Which solvable potential comes closest to a shifted logarithmic potential?

In the continuum in three dimensions, H = −∇² + V(r) (ħ = 1, mass ½), with V(r) = 10 ln(1 + r). With n radial nodes, bound the levels (n = 2, ℓ = 1), (n = 0, ℓ = 4), (n = 3, ℓ = 0) and (n = 2, ℓ = 3) by pointwise comparison with solvable potentials. Errors, in brackets, are relative to the kinetic energy.

Bounds are rounded outwards (lower ones down, upper ones up). Errors and the gap come from the printed numbers.

Let U be V plus the centrifugal term. If U − W ≥ c everywhere, min–max puts each level above c plus W's level, and U − W ≤ c puts it below. Each c is proved in interval arithmetic, for rounded parameters. Only some of the forms tried are listed. On each side the last is the best, leaving aside any that barely improves on a simpler one. Errors are measured from the middle of the node count's interval.

For n = 2, ℓ = 1, U = 10 ln(1 + r) + 2/r², and a validated node count gives 17.149 < E < 17.150, with a kinetic energy near 3.60.
- The Coulomb form, W = s(s − 1)/r² − b/r, has the level −b²/(2n + 2s)². With s = 2 and b = 14.8: W = 2/r² − 14.8/r and U − W ≥ 18.357, tightest at r ≈ 2.2. Adding −(14.8/8)² ≈ −3.423 gives E ≥ 14.93 (62%).
- The Pöschl–Teller form, W = α²s(s − 1)/sinh²(αr) − α²b(b + 1) sech²(αr), has the level −α²(b − s − 2n)² if b > s + 2n. With α = 0.33, s = 1.7 and b = 10.5: W = 0.129591/sinh²(0.33r) − 13.149675 sech²(0.33r) and U − W ≥ 19.437, tightest at r ≈ 0.76 and 3.8. Adding −(0.33·4.8)² ≈ −2.509 gives E ≥ 16.92 (6.4%).
- From below, the search found no gain from moving s away from 2 in the Coulomb form.
- The oscillator form, W = s(s − 1)/r² + b²r², has the level b(4n + 2s + 1). With s = 2 and b = 0.593: W = 2/r² + 0.351649r² and U − W ≤ 10.757, tightest at r ≈ 3.3. Adding 0.593·13 ≈ 7.709 gives E ≤ 18.47 (37%).
- The trigonometric Rosen–Morse form, W = s(s − 1)α²/sin²(αr) − bα cot(αr), has the level −b²/(2n + 2s)² + α²(n + s)² inside a wall at π/α. With α = 0.38, s = 3.09 and b = 14: W = 0.93254964/sin²(0.38r) − 5.32 cot(0.38r) and U − W ≤ 15.56, tightest at r ≈ 0.83 and 3.9. Adding 1.9342² − (14/10.18)² ≈ 1.850 gives E ≤ 17.41 (7.2%).
- From above, the search found no gain from moving s away from 2 in the oscillator form.
The gap is 14%. This is how far the two best curves lie from U:
r | 0.53 | 1.6 | 3.5 | 4.3 | 5.1
probability inside r | 2% | 14% | 50% | 85% | 98%
Pöschl–Teller, below | 0.498 | 0.547 | 0.024 | 0.062 | 0.400
trigonometric Rosen–Morse, above | 1.435 | 0.437 | 0.038 | 0.048 | 0.517

For n = 0, ℓ = 4, U = 10 ln(1 + r) + 20/r², and a validated node count gives 16.8715 < E < 16.8716, with a kinetic energy near 3.65.
- Coulomb, with s = 5 and b = 19.1: W = 20/r² − 19.1/r and U − W ≥ 20.154, tightest at r ≈ 2.6. Adding −(19.1/10)² ≈ −3.648 gives E ≥ 16.50 (10%).
- Pöschl–Teller, with α = 0.27, s = 4.47 and b = 11.7: W = 1.13074461/sinh²(0.27r) − 10.832211 sech²(0.27r) and U − W ≥ 20.6637, tightest at r ≈ 2.0 and 3.4. Adding −(0.27·7.23)² ≈ −3.8107 gives E ≥ 16.853 (0.51%).
- Oscillator, with s = 5 and b = 0.667: W = 20/r² + 0.444889r² and U − W ≤ 9.869, tightest at r ≈ 2.9. Adding 0.667·11 ≈ 7.337 gives E ≤ 17.21 (9.3%).
- Trigonometric Rosen–Morse, with α = 0.29, s = 6.23 and b = 22.9: W = 2.74022189/sin²(0.29r) − 6.641 cot(0.29r) and U − W ≤ 17.0016, tightest at r ≈ 3.4. Adding 1.8067² − (22.9/12.46)² ≈ −0.1136 gives E ≤ 16.888 (0.45%).

For n = 3, ℓ = 0, U = 10 ln(1 + r), and a validated node count gives 18.040 < E < 18.041, with a kinetic energy near 3.68.
- Pöschl–Teller, with α = 0.35, s = 0.84 and b = 10.8: W = −0.016464/sinh²(0.35r) − 15.6114 sech²(0.35r) and U − W ≥ 19.467, tightest at r ≈ 0.35 and 4.1. Adding −(0.35·3.96)² ≈ −1.921 gives E ≥ 17.54 (14%).
- Oscillator, with s = 1 and b = 0.533: W = 0.284089r² and U − W ≤ 11.587, tightest at r ≈ 3.7. Adding 0.533·15 ≈ 7.995 gives E ≤ 19.59 (42%).
- Trigonometric Rosen–Morse, with α = 0.39, s = 2.23 and b = 11.5: W = 0.41719509/sin²(0.39r) − 4.485 cot(0.39r) and U − W ≤ 15.783, tightest at r ≈ 0.57 and 4.4. Adding 2.0397² − (11.5/10.46)² ≈ 2.952 gives E ≤ 18.74 (19%).

For n = 2, ℓ = 3, U = 10 ln(1 + r) + 12/r², and a validated node count gives 19.4183 < E < 19.4184, with a kinetic energy near 3.86.
- Coulomb, with s = 4 and b = 23.4: W = 12/r² − 23.4/r and U − W ≥ 21.658, tightest at r ≈ 3.1. Adding −(23.4/12)² ≈ −3.803 gives E ≥ 17.85 (41%).
- Pöschl–Teller, with α = 0.23, s = 3.4 and b = 15.1: W = 0.431664/sinh²(0.23r) − 12.860519 sech²(0.23r) and U − W ≥ 22.444, tightest at r ≈ 1.5 and 5.0. Adding −(0.23·7.7)² ≈ −3.136 gives E ≥ 19.30 (3.1%).
- Oscillator, with s = 4 and b = 0.473: W = 12/r² + 0.223729r² and U − W ≤ 12.542, tightest at r ≈ 4.3. Adding 0.473·17 ≈ 8.041 gives E ≤ 20.59 (30%).
- Trigonometric Rosen–Morse, with α = 0.25, s = 5.58 and b = 25.4: W = 1.597275/sin²(0.25r) − 6.35 cot(0.25r) and U − W ≤ 18.7341, tightest at r ≈ 1.6 and 5.0. Adding 1.895² − (25.4/15.16)² ≈ 0.7839 gives E ≤ 19.518 (2.6%).

By these comparisons, the step from (n = 0, ℓ = 4) up to (n = 2, ℓ = 1) is between 0.03 and 0.56, which proves their order.